The saturation field of the spin-(½, 1) XXZ bond-alternating chain with single-ion anisotropy

Each cell n ∈ ℤ has spins aₙ and bₙ of lengths ½ and 1 (ħ = 1), and

H = H₀ − h Sᶻ_total, with H₀ = Σₙ [−(aˣₙbˣₙ + aʸₙbʸₙ) − 2 aᶻₙbᶻₙ + bˣₙaˣₙ₊₁ + bʸₙaʸₙ₊₁ + 2 bᶻₙaᶻₙ₊₁ + 0.25 (bᶻₙ)²].

Bracket h_sat, the least h at which the polarized state is a ground state.

Bounds and percentage ranges are rounded outwards (lower ends down, upper ends up), but values after ≈ are rounded to the nearest. Excesses come from the printed numbers.

The polarized state has ⟨H₀⟩ = −2 × 1/2 + 2 × 1/2 + 0.25 × 1 = 0.25 per cell. A magnon (one spin lowered by a step) of momentum k costs an eigenvalue of h + T, where the Hermitian matrix T has

T_aa = 0, T_bb = −0.25, T_ab = √2 (−0.5 + 0.5 e^(−ik)).

With u = cos k, det(h + T) = h² − 0.25h + u − 1. This is h(h − 0.25) at k = 0 and h² − 0.25h − 2 at k = π. Over all k, the largest root in h occurs at k = π. Below it a magnon lowers the energy, so h_sat ≥ h₁ = (1 + √129)/8 ≈ 1.54473.

For each spin let ν = s − Sᶻ and β = S⁺/√(2s). Then, summing the quadratic form over sites, H = const + β†(h + T)β + V, with

V = Σₙ [−2 ν(aₙ)ν(bₙ) + 2 ν(bₙ)ν(aₙ₊₁) + (h + 0.25) ν(bₙ)(ν(bₙ) − 1)/2].

Magnons attract through ν(aₙ)ν(bₙ), so h₁ might not suffice.

N magnons that change H₀ by E prove h_sat ≥ −E/N. A site named twice is lowered twice. On Bloch sums of the magnon pairs a₁b₁, a₁a₂, b₁b₁ and b₁b₂ with momentum π, H₀ changes by [[−2.25, 0.5√2, −0.5√2, −0.5√2], [0.5√2, 0, 0, 0], [−0.5√2, 0, 0, 0], [−0.5√2, 0, 0, −0.5]], with lowest level at most −2.8201, so h_sat ≥ 1.4100, not yet above h₁. Each row below limits the span from the first magnon to the last, in sites ordered a₁, b₁, a₂, …, which cramps the larger N.

N | greatest span | states | momentum | mean span | h_sat ≥ | above h₁?
2 | 48 | 97 | 0 | 2.9 | 1.5683 | yes
3 | 24 | 600 | π | 8.8 | 1.5649 | yes
4 | 12 | 644 | 0 | 7.7 | 1.5543 | yes
5 | 8 | 404 | π | 6.5 | 1.4765 | no
6 | 6 | 144 | 0 | 5.1 | 1.4230 | no

The two magnons favour a₁b₁ (37%), b₁b₂ (11%) and a₁a₂ (7.5%), with the rest spread over other configurations. A matrix-product state of bond dimension 16 has ⟨H₀⟩ ≤ −0.41811 and ⟨Sᶻ⟩ ≥ 1.07498 per cell, which gives h_sat ≥ (0.25 + 0.41811)/(1.5 − 1.07498) ≥ 1.5719.

From above, H is the sum of the translates of

K = −(aˣ₂bˣ₂ + aʸ₂bʸ₂) − 2 aᶻ₂bᶻ₂ + bˣ₁aˣ₂ + bʸ₁aʸ₂ + 2 bᶻ₁aᶻ₂ + (1/8) [(bᶻ₁)² + (bᶻ₂)²] − h[aᶻ₂ + (1/2) (bᶻ₁ + bᶻ₂)],

whose polarized state lies below all its states with 1, 2, 3 and 4 magnons beyond h ≈ 2.661, 2.133, 1.125 and 0.637 respectively (no larger number needs more than the highest of these), so h_sat ≤ 2.661. Longer runs of sites, and added terms that cancel between translates, give these upper bounds:

best cluster tried of each length | equal shares | best terms added | excess over 1.5719 | time
b₁a₂b₂ | 2.661 | 1.643 | 4.5% | 0.06 s
b₁…a₃ | 2.208 | 1.624 | 3.3% | 0.08 s
b₁…b₃ | 2.190 | 1.600 | 1.8% | 0.1 s
b₁…a₄ | 2.237 | 1.599 | 1.7% | 0.2 s
b₁…b₄ | 2.021 | 1.588 | 1.0% | 1 s

So 1.5719 ≤ h_sat ≤ 1.588, which exceeds h₁ by 1.7 to 2.9%. The lower bound comes from the matrix-product state, and the upper from the row b₁…b₄, by separate certificates that are not printed.

With coupling g on (bᶻₙ)², and 2, 3 and 4 magnons kept within spans of only 32, 16 and 10 sites, which can understate or hide their binding:

g | h₁ | reached at | from 2 to 4 magnons | best upper bound on b₁…a₄
0.125 | (1 + 3√57)/16 ≈ 1.4781 | k = π | 1.5048 (N = 2) | 1.5357
0.375 | (3 + √521)/16 ≈ 1.6141 | k = π | 1.6341 (N = 2) | 1.6626
0.5 | (1 + √33)/4 ≈ 1.6861 | k = π | 1.7022 (N = 2) | 1.7287
0.75 | (3 + √137)/8 ≈ 1.8381 | k = π | 1.8461 (N = 2) | 1.8669
1 | 2 | k = π | 2.0015 (N = 2) | 2.0131